A one-dimensional cluster A₃B₃ with contact forces

The real line holds three bosons A of mass 2 and three bosons B of mass 9. H = Σpᵢ²/2mᵢ + Σgᵢⱼδ(xᵢ − xⱼ) over 15 pairs (ħ = 1), where g(AA) = 1, g(AB) = −4 and g(BB) = 1. Is A₃B₃ stable, and where is the bottom E of its spectrum?

Decimal bounds, including those on the margin of stability, are rounded outwards (lower ones down, upper ones up). Percentages come from the printed bounds.

A pair of reduced mass μ has the cusp exp(−κ|x|), with κ = −μg: κ(AA) = −1 × 1 = −1, κ(AB) = 4 × 18/11 = 72/11 and κ(BB) = −1 × 9/2 = −9/2. So AB is bound at −½ × 72/11 × 4 = −144/11.

Hall–Post: the internal kinetic energy is the sum of the pairs' relative ones with weights (mᵢ + mⱼ)/33, and each weight divides that pair's energy. Dropping the AA and BB repulsion leaves E ≥ −9 × (144/11)/(1/3) = −3888/11 ≥ −353.4546.

Barta: E is at least the least Hψ/ψ of any positive ψ. The product ψ of the 15 cusps cancels every δ, and decays in each gap at the rate a = Σκ of the pairs spanning it. With vᵢ = −∂ᵢ ln ψ/mᵢ, the ten orderings up to reflection have
ordering | a | v | Hψ/ψ = −Σ½mv² | probability, rounded to sum to 1
AAABBB | 194/11, 410/11, 648/11, 333/11, 117/11 | −97/11, −108/11, −119/11, 35/11, 24/11, 13/11 | −4009/11 | 0.0116
AABABB | 194/11, 410/11, 239/11, 333/11, 117/11 | −97/11, −108/11, 19/11, −47/11, 24/11, 13/11 | −2569/11 | 0.0313
AABBAB | 194/11, 410/11, 239/11, 167/11, 117/11 | −97/11, −108/11, 19/11, 8/11, 25/11, 13/11 | −24371/121 | 0.0624
AABBBA | 194/11, 410/11, 239/11, 167/11, 194/11 | −97/11, −108/11, 19/11, 8/11, −3/11, 97/11 | −32435/121 | 0.0376
ABAABB | 194/11, 167/11, 239/11, 333/11, 117/11 | −97/11, 3/11, −36/11, −47/11, 24/11, 13/11 | −16307/121 | 0.0768
ABABAB | 194/11, 167/11, 239/11, 167/11, 117/11 | −97/11, 3/11, −36/11, 8/11, 25/11, 13/11 | −1129/11 | 0.1532
ABABBA | 194/11, 167/11, 239/11, 167/11, 194/11 | −97/11, 3/11, −36/11, 8/11, −3/11, 97/11 | −20483/121 | 0.0924
ABBAAB | 194/11, 167/11, 239/11, 167/11, 117/11 | −97/11, 3/11, −8/11, 36/11, 25/11, 13/11 | −1129/11 | 0.1532
BAAABB | 117/11, 167/11, 239/11, 333/11, 117/11 | −13/11, −25/11, −36/11, −47/11, 24/11, 13/11 | −8243/121 | 0.1274
BAABAB | 117/11, 167/11, 239/11, 167/11, 117/11 | −13/11, −25/11, −36/11, 8/11, 25/11, 13/11 | −4355/121 | 0.2541
The least value, in AAABBB, proves E ≥ −4009/11 ≥ −364.4546. The probabilities go as 1/Πa, and averaging with their unrounded values gives E ≤ −109.4450.

The v need not be a gradient. Squaring ∂ᵢ + mᵢvᵢ proves E ≥ −max Σ½mv² whenever the separation speeds of two neighbours, before and after their exchange, add up to at least −2g: −2 for AA, 8 for AB and −2 for BB. The optimum rounds to this, with v reversed and negated in mirror images.
ordering | v | Σ½mv²
AAABBB | −5.3, −6.3, −7.3, 2.4, 1.4, 0.4 | 156.53
AABABB | −6.84, −7.84, −0.49, −2.19, 2.62, 1.62 | 156.82735
AABBAB | −6.89, −7.89, 0.41, −0.59, 2.6, 2.9 | 156.6521
AABBBA | −6.3, −7.3, 1.48, 0.48, −0.52, 7.18 | 156.6428
ABAABB | −7.74, −2.38, −1.73, −2.73, 3.05, 2.05 | 156.6157
ABABAB | −8.19, −2.17, −2.47, 0.51, 2.73, 3.44 | 156.2416
ABABBA | −7.99, −1.63, −2.41, 1.59, 0.59, 7.88 | 156.64155
ABBAAB | −7.79, −1.01, −2.01, 3.01, 2.01, 3.65 | 156.50645
BAAABB | −3.93, −1.29, −2.29, −3.29, 3.23, 2.23 | 156.56045
BAABAB | −4.02, −2.04, −3.04, 0.96, 2.44, 3.66 | 156.506
In AABBBA, for instance, AA has 2 × (−1) = −2, AB has 8.78 − 0.78 = 8 with ABABBA, BB has 2 × (−1) = −2 and BA has 7.7 + 0.3 = 8 with AABBAB. Hence E ≥ −156.82735.

For an upper bound, let the rate in a gap depend freely on the two groups that it separates: a = 15.4 for A–A₂B₃, 22.4 for B–A₃B₂, 32.2 for A₂–AB₃, 26.1 for AB–A₂B₂, 38.9 for B₂–A₃B, 50.1 for A₃–B₃ and 31.7 for A₂B–AB₂.
ordering | probability, rounded to sum to 1 | v | Σ½mv² | contacts Σga
AAABBB | 0.0422 | −7.7, −8.4, −8.95, 56/45, 11/6, 112/45 | 259.9 | 15.4 + 32.2 − 200.4 + 38.9 + 22.4 = −91.5
AABABB | 0.0667 | −7.7, −8.4, 1/18, −3.6, 11/6, 112/45 | 185.8 | 15.4 − 128.8 − 126.8 − 155.6 + 22.4 = −373.4
AABBAB | 0.0994 | −7.7, −8.4, 1/18, 28/45, 1.85, 112/45 | 162.9 | 15.4 − 128.8 + 31.7 − 104.4 − 89.6 = −275.7
AABBBA | 0.1446 | −7.7, −8.4, 1/18, 28/45, 107/90, 7.7 | 197.3 | 15.4 − 128.8 + 31.7 + 26.1 − 61.6 = −117.2
ABAABB | 0.0823 | −7.7, −107/90, −2.8, −3.6, 11/6, 112/45 | 129.5 | −61.6 − 104.4 + 31.7 − 155.6 + 22.4 = −267.5
ABABAB | 0.1227 | −7.7, −107/90, −2.8, 28/45, 1.85, 112/45 | 106.5 | −61.6 − 104.4 − 126.8 − 104.4 − 89.6 = −486.8
ABABBA | 0.1784 | −7.7, −107/90, −2.8, 28/45, 107/90, 7.7 | 140.9 | −61.6 − 104.4 − 126.8 + 26.1 − 61.6 = −328.3
ABBAAB | 0.1227 | −7.7, −107/90, −28/45, 2.8, 1.85, 112/45 | 106.5 | −61.6 + 26.1 − 126.8 + 26.1 − 89.6 = −225.8
BAAABB | 0.0566 | −112/45, −1.85, −2.8, −3.6, 11/6, 112/45 | 95.10 | −89.6 + 26.1 + 31.7 − 155.6 + 22.4 = −165
BAABAB | 0.0844 | −112/45, −1.85, −2.8, 28/45, 1.85, 112/45 | 72.18 | −89.6 + 26.1 − 126.8 − 104.4 − 89.6 = −384.3
The unrounded entries give E ≤ −141.4038, and sums of 3, 8 and 24 such functions, which lack in–out correlation between identical particles, give −142.8514, −143.5601 and −144.2159 (0.81 s).

Against E ≤ −144.2159, relative gaps are 145% for Hall–Post, 153% for Barta and 8.6% for the unrounded v, whose bound is −156.5918 (20 ms). Dropping the AA repulsion lowers that to −176.620. Dropping the BB repulsion lowers that to −180.792. Uncertified, the optimum's multipliers (and the trial state) give probability 0.181 (0.185) to ABABBA, 0.204 (0.145) to AABBBA and 0.088 (0.119) to ABBAAB, the trial state's three likeliest orderings, while ⟨δ⟩ is 6.21 (6.09) for AA, 9.74 (9.21) for AB and 6.23 (8.48) for BB.

The same bound on the fragments gives thresholds of at least −102.3234 for A + A₂B₃, at least −88.2862 for B + A₃B₂, at least −73.6021 for AB + A₂B₂, at least −54.4172 for A₂B + AB₂, at least −49.4016 for A₂ + AB₃, at least −31.5185 for B₂ + A₃B and 0 for A₃ + B₃. So A₃B₃ is stable, by at least 41.8925, or about 29% of |E|.